Anticommutation bounds for the Kitaev–Γ model on a 10-site fragment of the simple cubic lattice

With Pauli matrices X, Y, Z on 10 sites, H is the sum of
−2XᵢXⱼ + YᵢZⱼ + ZᵢYⱼ on i–j = 1–3, 5–10, 6–9, 7–8
−2YᵢYⱼ + XᵢZⱼ + ZᵢXⱼ on i–j = 2–5, 3–4, 6–7, 8–10
−2ZᵢZⱼ + XᵢYⱼ + YᵢXⱼ on i–j = 1–6, 2–8, 3–9, 4–5
Bound its lowest eigenvalue E₀.

Bounds, including those on the stars' eigenvalues, are rounded outwards (lower ones down, upper ones up). Percentages come from the printed bounds.

The 36 terms alone give E₀ ≥ −12×2 − 24×1 = −48. If strings P anticommute in pairs, (Σ cP)² = Σ c². Split H into such groups, and add up their minima:
  −2X₁X₃ − 2Y₃Y₄ − 2Z₃Z₉ ≥ −√12
  Y₁Z₃ + X₃Z₄ + Y₃X₉ ≥ −√3
  Z₁Y₃ + Z₃X₄ + X₃Y₉ ≥ −√3
  −2X₅X₁₀ − 2Y₂Y₅ − 2Z₄Z₅ ≥ −√12
  Y₅Z₁₀ + X₂Z₅ + Y₄X₅ ≥ −√3
  Z₅Y₁₀ + Z₂X₅ + X₄Y₅ ≥ −√3
  −2X₆X₉ − 2Y₆Y₇ − 2Z₁Z₆ ≥ −√12
  Y₆Z₉ + Z₆X₇ + Y₁X₆ ≥ −√3
  Z₆Y₉ + X₆Z₇ + X₁Y₆ ≥ −√3
  −2X₇X₈ − 2Y₈Y₁₀ − 2Z₂Z₈ ≥ −√12
  Y₇Z₈ + X₈Z₁₀ + X₂Y₈ ≥ −√3
  Z₇Y₈ + Z₈X₁₀ + Y₂X₈ ≥ −√3
So E₀ ≥ −4×√12 − 8×√3 ≥ −27.713.

Or split H into stars, each with half of each of one site's bonds. Their lowest eigenvalues are at least −2.68 for {1,2,4,7,9,10} and −3.346 for {3,5,6,8}, so E₀ ≥ −29.464.

From above, take a stabilizer state with X₅X₁₀ = Z₁Z₆ = Z₂Z₈ = Z₃Z₉ = +1 and Y₅Z₁₀ = X₁Y₆ = X₂Y₈ = X₃Y₉ = −1. Then Z₅Y₁₀ = X₅X₁₀·Y₅Z₁₀ = −1, Y₁X₆ = Z₁Z₆·X₁Y₆ = −1, Y₂X₈ = Z₂Z₈·X₂Y₈ = −1 and Y₃X₉ = Z₃Z₉·X₃Y₉ = −1. The other 24 terms average 0, as each anticommutes with one of these (X₁X₃ with Z₁Z₆, Y₁Z₃ with Z₁Z₆, Z₁Y₃ with X₁Y₆, X₆X₉ with Z₁Z₆, Y₆Z₉ with Z₁Z₆, Z₆Y₉ with X₁Y₆, X₇X₈ with Z₂Z₈, Y₇Z₈ with X₂Y₈, …). So E₀ ≤ −4×2 − 8×1 = −16.

Diagonalization certifies −24.26438 ≤ E₀ ≤ −24.26437. Relative to that upper bound, the groups are 14% off, the stars 21% and the stabilizer state 34%. A moment bound minimizes ⟨H⟩ requiring only ⟨O†O⟩ ≥ 0, for O in the span of 1 and:
  the 30 single Paulis (405 moments after symmetry): E₀ ≥ −43.495, 79% off
  the 36 terms, knowing only which anticommute (Lovász): E₀ ≥ −27.713, 14% off
  the terms, with their true products (513 moments, 0.1 s): E₀ ≥ −27.188, 12% off
  + all strings on a site or bond (4131 moments, 17 s): E₀ ≥ −25.519, 5.2% off

Uncertified means of each type of term:
term | Lovász | last relaxation | a ground state
XX | 0.577 | 0.558 | 0.543
YZ | −0.577 | −0.518 | −0.515
ZY | −0.577 | −0.485 | −0.460
YY | 0.577 | 0.544 | 0.497
XZ | −0.577 | −0.474 | −0.404
ZX | −0.577 | −0.579 | −0.545
ZZ | 0.577 | 0.558 | 0.543
XY | −0.577 | −0.490 | −0.464
YX | −0.577 | −0.514 | −0.511